# A lower bound from local energies: the out-of-plane π electrons of the singlet [N]N(O)O

The singlet H₂N₂O₂ (SMILES [N]N(O)O, with its heavy atoms numbered from the left). Bond lengths in Å: N1–N2 1.13. We keep 6 electrons in 4 atom-centred combinations of RHF/cc-pVDZ orbitals, and freeze the other 26. They are 1 = p(N1), 2 = p(N2), 3 = p(O3), 4 = p(O4). Only the Coulomb integrals (pp|qq) are kept, and the mean field of the others is included in h. Off-diagonal elements of h that are smaller than 20 millihartree are dropped.

H = Σ h_pq E_pq + ½ Σ (pq|rs) (E_pq E_rs − δ_qr E_ps), where E_pq = a†_p↑ a_q↑ + a†_p↓ a_q↓. It is defined by these rounded integrals, in units of 5 millihartree, with h_pq = h_qp and (pq|rs) = (qp|rs) = (rs|pq). Any others are zero.
h11 = −349, h22 = −496, h33 = −464, h44 = −484, h12 = −41, h14 = 5, h23 = −16, h24 = −24
(11|11) = 150, (11|22) = 81, (11|33) = 43, (11|44) = 45, (22|22) = 155, (22|33) = 63, (22|44) = 70, (33|33) = 155, (33|44) = 46, (44|44) = 158

Proved bounds are rounded outwards, and the gaps between them come from the printed numbers. Means, estimates and other approximate numbers below are rounded one at a time, so a list of them can miss its exact total in the last digit, and one that shows as zero may just be small. The bounds and gains that are used to compare choices come from unrounded coefficients, so a proof with rounded ones can differ from them. Choices that are combined are tuned again together, so their gains do not simply add.

The aim is to bound the lowest energy E with three up and three down electrons from below, using only a guess at the sizes of the ground state's amplitudes.

## A trial state

For an upper bound use a Gutzwiller state ψ. Start from the determinant with these molecular orbitals, given as unnormalized combinations of orbitals 1 to 4:
two electrons in each of (9, 10, 0, 0), (−1, 1, 0, 10) and (−1, 0, 10, 0)
Expand it in occupations of the original orbitals, and multiply each term by g_p for every doubly occupied p, with g = (0.5, 0.9, 0.8, 0.7).
Let z1 be the number of electrons in orbital 1 minus one, m1 its up electrons minus its down electrons, and so on. Summing exactly over the determinants of ψ gives, after rounding,
⟨z⟩ ≈ (−0.22, 0.29, 0.99, 0.95)
⟨z²⟩ ≈ (0.36, 0.40, 0.99, 0.95)
The off-diagonal elements of h contribute −86.307 to its energy and the rest of H −1703.933, both rounded up, so E ≤ −1790.24.

## One square for each pair of determinants

Choose any positive number u_I for each determinant I. If H connects I and J by the element t, take the vector v = u_J |I⟩ ± u_I |J⟩, with the sign of t. The nonnegative operator |t| v v†/(u_I u_J) has that same element, and has |t| u_J/u_I and |t| u_I/u_J on its diagonal. Subtracting one of these for every such pair leaves a diagonal operator, with the values
e_I = H_II − Σ_J |H_IJ| u_J/u_I, summed over J ≠ I.
So E is at least the lowest of these local energies, which is Barta's inequality. The off-diagonal elements of H are the h_pq, for an electron that moves between p and q. Measure the local energies from −1721, the lowest H_II, and write a determinant by what each orbital holds.

Taking every u = 1 gives Gershgorin's bound.

The lowest local energies are those of these determinants, and of any with the same sum:
|↑↓22⟩: 0 − 2·41 − 24 − 16 − 5 = −127
|0222⟩: 17 − 2·41 − 2·5 = −75
|2022⟩: 126 − 2·41 − 2·24 − 2·16 = −36
So E ≥ −1721 − 127 = −1848. The mean local energy, weighted by u², is about 32.63.
That mean is the energy of u itself when the signs are ignored, so no choice of u can give a bound above it.

## Improving the guess

Raising u for a determinant raises its own local energy and lowers its neighbours'. So u should grow where the local energy is lowest. Take u to be a product of factors g^f, like a Jastrow factor, where each f is a simple function of the occupations. These are the families to try:
- each orbital's charge: z1, z2, z3, z4
- Gutzwiller factors: z1², z2², z3², z4²
- spins across the strong hops: m1 m2, m2 m3, m2 m4
- charges across the strong hops: z1 z2, z2 z3, z2 z4
- both ends of a strong hop charged: z1² z2², z2² z3², z2² z4²
- other pairs of charges: z1 z3, z1 z4, z3 z4
- other coupled spins: m1 m4
A family is promising if it accounts for much of the variation in the local energy. So each round shows the share of its variance, weighted by u², that a least-squares fit gains from the family. But the bound depends only on the lowest local energies, so a family helps only if it tells those determinants from their neighbours. The last column is the lowest local energy with that family added, when all the g are tuned to make it highest (computed, not proved). We take the best by that column, for up to four rounds. After each choice we tune the g with a preference for values near 1, round them, and then adjust them in steps of 0.01 to raise the bound. That preference, as well as the rounding, can leave the bound below the value in the table.

## Round 1

| family | share of the variance | lowest local energy |
| --- | --- | --- |
| each orbital's charge | 86% | −92.4 |
| Gutzwiller factors | 52% | −82.5 |
| spins across the strong hops | 29% | −97.6 |
| charges across the strong hops | 65% | −104.0 |
| both ends of a strong hop charged | 36% | −91.1 |
| other pairs of charges | 75% | −93.0 |
| other coupled spins | 3% | −113.7 |

Take Gutzwiller factors. Tuning, rounding and adjusting the g gives
u = 0.87^(z1²) · 0.99^(z2²) · 4.88^(z3²) · 3.09^(z4²)

The lowest local energies are those of these determinants, and of any with the same sum, where the ratios are shown rounded:
|↑↓22⟩: 0 − 82·0.86130 − 24·0.32039 − 16·0.20287 − 5·0.28155 ≈ −82.97
|↑22↓⟩: 55 − 24·3.121 − 41·0.879 − 10·2.688 ≈ −82.82
|2↑↓2⟩: 126 − 32·4.8312 − 41·1.1379 − 24·0.3204 ≈ −82.94
So E ≥ −1721 − 82.97 = −1803.97. The mean local energy, weighted by u², is about 32.94.

## Round 2

| family | share of the variance | lowest local energy |
| --- | --- | --- |
| each orbital's charge | 58% | −69.4 |
| spins across the strong hops | 0% | −82.2 |
| charges across the strong hops | 58% | −71.0 |
| both ends of a strong hop charged | 0% | −82.2 |
| other pairs of charges | 58% | −69.7 |
| other coupled spins | 0% | −82.2 |

Take each orbital's charge. Tuning, rounding and adjusting the g gives
u = 0.72^(z1²) · 0.95^(z2²) · 1.97^(z3²) · 1.19^(z4²) · 0.44^(z1) · 0.64^(z2) · 1.96^(z3) · 1.81^(z4)

The lowest local energies are those of these determinants, and of any with the same sum, where the ratios are shown rounded:
|↑↓22⟩: 0 − 41·0.9949 − 41·0.4703 − 24·0.2823 − 16·0.1575 − 5·0.1471 ≈ −70.10
|↑2↓2⟩: 54 − 16·6.351 − 41·0.521 − 5·0.147 ≈ −69.71
|↑22↓⟩: 55 − 24·3.5426 − 41·0.5211 − 5·3.5246 − 5·0.2083 ≈ −70.05
So E ≥ −1721 − 70.11 = −1791.11. The mean local energy, weighted by u², is about −68.99.

## Round 3

| family | share of the variance | lowest local energy |
| --- | --- | --- |
| spins across the strong hops | 1% | −69.3 |
| charges across the strong hops | 1% | −69.3 |
| both ends of a strong hop charged | 1% | −69.3 |
| other pairs of charges | 1% | −69.3 |
| other coupled spins | 0% | −69.3 |

None of these beats the previous table's best by more than 2 millihartree, so stop.

## Where the slack is

The bound is about 0.87 below the upper bound. In ψ the squares account for 0.17 of that, and local energies above the lowest for 0.70. A perfect u would make all the local energies equal, and give about −1790.33 (computed, not proved), which is the lowest energy if every off-diagonal element of H is made negative. That is E itself, to these digits, so the fermions' signs cost nothing here.

## Result

So −1791.11 ≤ E ≤ −1790.24 is proved for this Hamiltonian. The window is 0.87 wide (about 4.3 millihartree). Diagonalizing in floating point gives E ≈ −1790.33, which isn't part of the proof.

# The same method for 6 electrons in 5 orbitals of formamidine

Formamidine (CH₄N₂, SMILES NC=N, with its heavy atoms numbered from the left). Bond lengths in Å: C–N3 1.26; C–H6 1.09. We keep 6 electrons in 5 atom-centred combinations of RHF/cc-pVDZ orbitals, and freeze the other 18. They are 1 = sp(C→H6), 2 = s(H6), 3 = p(N1), 4 = p(C), 5 = px(N3). Only the Coulomb integrals (pp|qq) and the larger exchange integrals (pq|pq) are kept, and the mean field of the others is included in h.

H = Σ h_pq E_pq + ½ Σ (pq|rs) (E_pq E_rs − δ_qr E_ps), where E_pq = a†_p↑ a_q↑ + a†_p↓ a_q↓. It is defined by these rounded integrals, in units of 10 millihartree, with h_pq = h_qp and (pq|rs) = (qp|rs) = (rs|pq). Any others are zero.
h11 = −257, h22 = −196, h33 = −215, h44 = −239, h55 = −193, h12 = −42, h34 = −14, h35 = 3, h45 = −17
(11|11) = 84, (11|22) = 51, (11|33) = 32, (11|44) = 63, (11|55) = 34, (22|22) = 79, (22|33) = 24, (22|44) = 38, (22|55) = 25, (33|33) = 68, (33|44) = 33, (33|55) = 22, (44|44) = 63, (44|55) = 36, (55|55) = 71
(14|14) = 7

The aim is to bound the lowest energy E with three up and three down electrons from below, using only a guess at the sizes of the ground state's amplitudes.

## A trial state

For an upper bound use a Gutzwiller state ψ. Start from the determinant with these molecular orbitals, given as unnormalized combinations of orbitals 1 to 5:
two electrons in each of (25, 22, 0, 0, 0), (0, 0, 25, 5, −3) and (0, 0, 0, 14, 25)
Expand it in occupations of the original orbitals, and multiply each term by g_p for every doubly occupied p, with g = (0.85, 0.85, 0.65, 0.9, 0.5).
Summing exactly over the determinants of ψ gives, after rounding,
⟨z⟩ ≈ (0.11, −0.11, 0.84, −0.07, 0.23)
⟨z²⟩ ≈ (0.43, 0.43, 0.85, 0.37, 0.37)
The off-diagonal elements of h contribute −124.679 to its energy and the rest of H −757.803, both rounded up, so E ≤ −882.48.

## One square for each pair of determinants

The off-diagonal elements of H are the h_pq, for an electron that moves between p and q, and the exchange integrals (pq|pq), for two opposite spins that change places or a pair that moves. Measure the local energies from −785, the lowest H_II, and write a determinant by what each orbital holds.

Taking every u = 1 gives Gershgorin's bound.

The lowest local energies are those of these determinants, and of any with the same sum:
|↑↓2↑↓⟩: 0 − 2·42 − 2·17 − 14 − 3 = −135
|↑↓2↓↑⟩: 7 − 2·42 − 2·17 − 14 − 7 − 3 = −135
|20202⟩: 30 − 2·42 − 2·17 − 2·14 − 7 = −123
So E ≥ −785 − 135 = −920. The mean local energy, weighted by u², is about −28.96.

## Improving the guess

Take u to be a product of factors g^f, like a Jastrow factor, where each f is a simple function of the occupations. These are the families to try:
- each orbital's charge: z1, z2, z3, z4, z5
- Gutzwiller factors: z1², z2², z3², z4², z5²
- spins across the strong hops: m1 m2, m3 m4, m4 m5
- charges across the strong hops: z1 z2, z3 z4, z4 z5
- both ends of a strong hop charged: z1² z2², z3² z4², z4² z5²
- other pairs of charges: z1 z3, z1 z4, z1 z5, z2 z4, z2 z5
- other coupled spins: m1 m4, m3 m5
The last column is the lowest local energy with that family added, when all the g are tuned to make it highest (computed, not proved).

## Round 1

| family | share of the variance | lowest local energy |
| --- | --- | --- |
| each orbital's charge | 47% | −123.8 |
| Gutzwiller factors | 17% | −117.8 |
| spins across the strong hops | 24% | −123.7 |
| charges across the strong hops | 35% | −121.4 |
| both ends of a strong hop charged | 5% | −128.5 |
| other pairs of charges | 17% | −135.0 |
| other coupled spins | 2% | −128.0 |

Take Gutzwiller factors. Tuning, rounding and adjusting the g gives
u = 0.94^(z1²) · 0.95^(z2²) · 2.21^(z3²) · 0.89^(z4²) · 1.17^(z5²)

The lowest local energies are those of these determinants, and of any with the same sum, where the ratios are shown rounded:
|20202⟩: 30 − 84·1.11982 − 34·0.96034 − 28·0.50841 − 7·1.00000 ≈ −117.95
|↑↓↓↑2⟩: 31 − 84·0.8930 − 28·1.9669 − 17·0.7607 − 3·1.8889 ≈ −117.68
|↑↓↑↓2⟩: 38 − 84·0.8930 − 28·1.9669 − 17·0.7607 − 7·1.0000 − 3·1.8889 ≈ −117.68
So E ≥ −785 − 117.96 = −902.96. The mean local energy, weighted by u², is about −21.40.

## Round 2

| family | share of the variance | lowest local energy |
| --- | --- | --- |
| each orbital's charge | 50% | −107.5 |
| spins across the strong hops | 12% | −117.8 |
| charges across the strong hops | 44% | −107.2 |
| both ends of a strong hop charged | 5% | −117.8 |
| other pairs of charges | 10% | −106.1 |
| other coupled spins | 3% | −117.8 |

Take other pairs of charges. Tuning, rounding and adjusting the g gives
u = 0.92^(z1²) · 0.92^(z2²) · 1.97^(z3²) · 0.83^(z4²) · 0.99^(z5²) · 1.08^(z1 z3) · 1.71^(z1 z4) · 1.63^(z1 z5) · 1.68^(z2 z4) · 1.44^(z2 z5)

The lowest local energies are those of these determinants, and of any with the same sum, where the ratios are shown rounded:
|↑↓2↑↓⟩: 0 − 42·0.9141 − 42·0.7837 − 34·0.8217 − 14·0.4213 − 3·0.5025 ≈ −106.65
|↑↓202⟩: 24 − 42·1.02 − 34·1.22 − 42·0.70 − 28·0.61 ≈ −106.80
|20202⟩: 30 − 84·0.984 − 34·1.094 − 28·0.576 − 7·0.114 ≈ −106.78
So E ≥ −785 − 106.8 = −891.8. The mean local energy, weighted by u², is about −13.40.

## Round 3

| family | share of the variance | lowest local energy |
| --- | --- | --- |
| each orbital's charge | 38% | −99.9 |
| spins across the strong hops | 12% | −106.1 |
| charges across the strong hops | 37% | −100.0 |
| both ends of a strong hop charged | 8% | −106.1 |
| other coupled spins | 3% | −106.1 |

Take each orbital's charge. Tuning, rounding and adjusting the g gives
u = 0.92^(z1²) · 0.91^(z2²) · 0.82^(z3²) · 0.94^(z4²) · 0.7^(z5²) · 1.12^(z1 z3) · 1.93^(z1 z4) · 1.37^(z1 z5) · 1.89^(z2 z4) · 1.24^(z2 z5) · 0.81^(z1) · 0.81^(z2) · 2.15^(z3) · 0.72^(z4) · 0.96^(z5)

The lowest local energies are those of these determinants, and of any with the same sum, where the ratios are shown rounded:
|↑↓2↑↓⟩: 0 − 42·0.93766 − 42·0.74750 − 17·0.87733 − 17·0.49350 − 14·0.38389 − 3·0.38117 ≈ −100.60
|↑↓2↓↑⟩: 7 − 42·0.93766 − 42·0.74750 − 17·0.87733 − 17·0.49350 − 7·1.00000 − 14·0.38389 − 3·0.38117 ≈ −100.60
|↑↓↑↓2⟩: 38 − 42·0.92497 − 14·2.30169 − 42·0.75776 − 17·1.00714 − 3·2.62351 − 7·1.00000 − 14·0.25813 ≈ −100.50
So E ≥ −785 − 100.6 = −885.6. The mean local energy, weighted by u², is about −65.78.

## Round 4

| family | share of the variance | lowest local energy |
| --- | --- | --- |
| spins across the strong hops | 44% | −99.9 |
| charges across the strong hops | 0% | −99.9 |
| both ends of a strong hop charged | 1% | −99.9 |
| other coupled spins | 11% | −99.9 |

None of these beats the previous table's best by more than 2 millihartree, so stop.

## Where the slack is

The bound is about 3.12 below the upper bound. In ψ the squares account for 1.54 of that, and local energies above the lowest for 1.57. Rounding accounts for the remaining 0.01. A perfect u would give about −882.82 (computed, not proved), which is the lowest energy if every off-diagonal element of H is made negative. The rest of the way to E is the price of ignoring the signs, which can't all be favourable around every loop of moves.

## Result

So −885.60 ≤ E ≤ −882.48 is proved for this Hamiltonian. The window is 3.12 wide (about 31 millihartree). Diagonalizing in floating point gives E ≈ −882.81, which isn't part of the proof.

# The same method for 6 electrons in 5 orbitals of methylglyoxal with its C4–H9 bond stretched to 1.50 Å

Methylglyoxal (C₃H₄O₂, SMILES CC(=O)C=O, with its heavy atoms numbered from the left), with its C4–H9 bond stretched from 1.11 to 1.50 Å. Bond lengths in Å: C4–O5 1.20. We keep 6 electrons in 5 atom-centred combinations of RHF/6-31G orbitals, and freeze the other 32. They are 1 = p(C4), 2 = p(O5), 3 = p′(O5), 4 = sp(C4→H9), 5 = s(H9). Only the Coulomb integrals (pp|qq) and the larger exchange integrals (pq|pq) are kept, and the mean field of the others is included in h.

H = Σ h_pq E_pq + ½ Σ (pq|rs) (E_pq E_rs − δ_qr E_ps), where E_pq = a†_p↑ a_q↑ + a†_p↓ a_q↓. It is defined by these rounded integrals, in units of 10 millihartree, with h_pq = h_qp and (pq|rs) = (qp|rs) = (rs|pq). Any others are zero.
h11 = −243, h22 = −303, h33 = −304, h44 = −257, h55 = −184, h12 = −18, h34 = 14, h35 = −4, h45 = −22
(11|11) = 64, (11|22) = 37, (11|33) = 36, (11|44) = 60, (11|55) = 32, (22|22) = 82, (22|33) = 72, (22|44) = 34, (22|55) = 21, (33|33) = 79, (33|44) = 35, (33|55) = 22, (44|44) = 76, (44|55) = 41, (55|55) = 71
(14|14) = 7, (23|23) = 4

The aim is to bound the lowest energy E with three up and three down electrons from below, using only a guess at the sizes of the ground state's amplitudes.

## A trial state

For an upper bound use a Gutzwiller state ψ. Start from the determinant with these molecular orbitals, given as unnormalized combinations of orbitals 1 to 5:
two electrons in each of (7, 10, 0, 0, 0), (0, 0, 20, −2, 3) and (0, 0, −1, 18, 20)
Expand it in occupations of the original orbitals, and multiply each term by g_p for every doubly occupied p, with g = (0.65, 0.65, 0.65, 0.9, 0.55).
Summing exactly over the determinants of ψ gives, after rounding,
⟨z⟩ ≈ (−0.21, 0.21, 0.91, 0.14, −0.05)
⟨z²⟩ ≈ (0.35, 0.35, 0.91, 0.37, 0.34)
The off-diagonal elements of h contribute −82.11 to its energy and the rest of H −946.27, both rounded up, so E ≤ −1028.38.

## One square for each pair of determinants

The off-diagonal elements of H are the h_pq, for an electron that moves between p and q, and the exchange integrals (pq|pq), for two opposite spins that change places or a pair that moves. Measure the local energies from −972, the lowest H_II, and write a determinant by what each orbital holds.

Taking every u = 1 gives Gershgorin's bound.

The lowest local energies are those of these determinants, and of any with the same sum:
|↑↓2↑↓⟩: 0 − 2·22 − 2·18 − 14 − 4 = −98
|↑2↓↑↓⟩: 3 − 2·22 − 2·14 − 18 = −87
|↑↓2↓↑⟩: 7 − 2·22 − 2·18 − 14 − 7 − 4 = −98
So E ≥ −972 − 98 = −1070. The mean local energy, weighted by u², is about −8.64.

## Improving the guess

Take u to be a product of factors g^f, like a Jastrow factor, where each f is a simple function of the occupations. These are the families to try:
- each orbital's charge: z1, z2, z3, z4, z5
- Gutzwiller factors: z1², z2², z3², z4², z5²
- spins across the strong hops: m1 m2, m3 m4, m4 m5
- charges across the strong hops: z1 z2, z3 z4, z4 z5
- both ends of a strong hop charged: z1² z2², z3² z4², z4² z5²
- other pairs of charges: z1 z3, z1 z4, z1 z5, z2 z3, z2 z4
- other coupled spins: m1 m4, m2 m3, m3 m5
The last column is the lowest local energy with that family added, when all the g are tuned to make it highest (computed, not proved).

## Round 1

| family | share of the variance | lowest local energy |
| --- | --- | --- |
| each orbital's charge | 59% | −90.0 |
| Gutzwiller factors | 20% | −76.8 |
| spins across the strong hops | 13% | −78.5 |
| charges across the strong hops | 21% | −83.0 |
| both ends of a strong hop charged | 8% | −81.2 |
| other pairs of charges | 24% | −98.0 |
| other coupled spins | 0% | −93.5 |

Take Gutzwiller factors. Tuning, rounding and adjusting the g gives
u = 0.59^(z1²) · 1.64^(z2²) · 1.52^(z3²) · 0.98^(z4²) · 0.72^(z5²)

The lowest local energies are those of these determinants, and of any with the same sum, where the ratios are shown rounded:
|↑↓2↑↓⟩: 0 − 36·0.9676 − 44·0.7056 − 14·0.6447 − 4·0.4737 ≈ −76.80
|02↑2↓⟩: 14 − 36·1.0335 − 14·1.5510 − 22·0.7347 − 8·1.0944 − 7·1.0000 ≈ −76.84
|02220⟩: 37 − 44·1.4172 − 36·1.0335 − 8·0.9137 − 7·1.0000 ≈ −76.87
So E ≥ −972 − 76.88 = −1048.88. The mean local energy, weighted by u², is about −10.97.

## Round 2

| family | share of the variance | lowest local energy |
| --- | --- | --- |
| each orbital's charge | 40% | −69.3 |
| spins across the strong hops | 6% | −76.7 |
| charges across the strong hops | 39% | −72.3 |
| both ends of a strong hop charged | 2% | −76.7 |
| other pairs of charges | 22% | −68.6 |
| other coupled spins | 2% | −76.7 |

Take other pairs of charges. Tuning, rounding and adjusting the g gives
u = 0.52^(z1²) · 1.36^(z2²) · 1.36^(z3²) · 0.89^(z4²) · 0.79^(z5²) · 0.88^(z1 z3) · 0.72^(z1 z4) · 0.73^(z1 z5) · 1.15^(z2 z3) · 1.12^(z2 z4)

The lowest local energies are those of these determinants, and of any with the same sum, where the ratios are shown rounded:
|↑↓2↑↓⟩: 0 − 44·0.7031 − 18·0.9242 − 18·0.5412 − 14·0.6544 − 4·0.5809 ≈ −68.80
|↑2↓↑↓⟩: 3 − 14·1.2428 − 22·0.7875 − 14·1.1788 − 22·0.6278 − 18·0.3824 ≈ −68.92
|02202⟩: 74 − 44·1.615 − 36·1.229 − 28·0.983 ≈ −68.83
So E ≥ −972 − 68.93 = −1040.93. The mean local energy, weighted by u², is about −18.94.

## Round 3

| family | share of the variance | lowest local energy |
| --- | --- | --- |
| each orbital's charge | 58% | −60.5 |
| spins across the strong hops | 7% | −67.0 |
| charges across the strong hops | 58% | −60.5 |
| both ends of a strong hop charged | 1% | −66.3 |
| other coupled spins | 3% | −67.0 |

Take each orbital's charge. Tuning, rounding and adjusting the g gives
u = 0.92^(z1²) · 0.71^(z2²) · 0.91^(z3²) · 0.96^(z4²) · 0.72^(z5²) · 1.11^(z1 z3) · 1.59^(z1 z4) · 1.6^(z1 z5) · 0.48^(z2 z3) · 1.09^(z2 z4) · 0.45^(z1) · 1.43^(z2) · 2.52^(z3) · 0.81^(z4) · 0.76^(z5)

The lowest local energies are those of these determinants, and of any with the same sum, where the ratios are shown rounded:
|↑↓2↑↓⟩: 0 − 22·0.7367 − 18·0.8976 − 22·0.6485 − 18·0.4753 − 14·0.3391 − 4·0.2386 ≈ −60.89
|↑↓2↓↑⟩: 7 − 22·0.7367 − 18·0.8976 − 22·0.6485 − 18·0.4753 − 7·1.0000 − 14·0.3391 − 4·0.2386 ≈ −60.89
|02↑↓2⟩: 43 − 22·1.5587 − 36·0.7708 − 14·1.7144 − 4·2.8996 − 14·0.4452 ≈ −60.87
So E ≥ −972 − 60.89 = −1032.89. The mean local energy, weighted by u², is about −36.49.

## Round 4

| family | share of the variance | lowest local energy |
| --- | --- | --- |
| spins across the strong hops | 30% | −60.4 |
| charges across the strong hops | 0% | −60.5 |
| both ends of a strong hop charged | 1% | −60.4 |
| other coupled spins | 8% | −60.4 |

None of these beats the previous table's best by more than 2 millihartree, so stop.

## Where the slack is

The bound is about 4.51 below the upper bound. In ψ the squares account for 2.59 of that, and local energies above the lowest for 1.91. Rounding accounts for the remaining 0.01. A perfect u would give about −1029.53 (computed, not proved), which is the lowest energy if every off-diagonal element of H is made negative. The rest of the way to E is the price of ignoring the signs, which can't all be favourable around every loop of moves.

## Result

So −1032.89 ≤ E ≤ −1028.38 is proved for this Hamiltonian. The window is 4.51 wide (about 45 millihartree). Diagonalizing in floating point gives E ≈ −1029.49, which isn't part of the proof.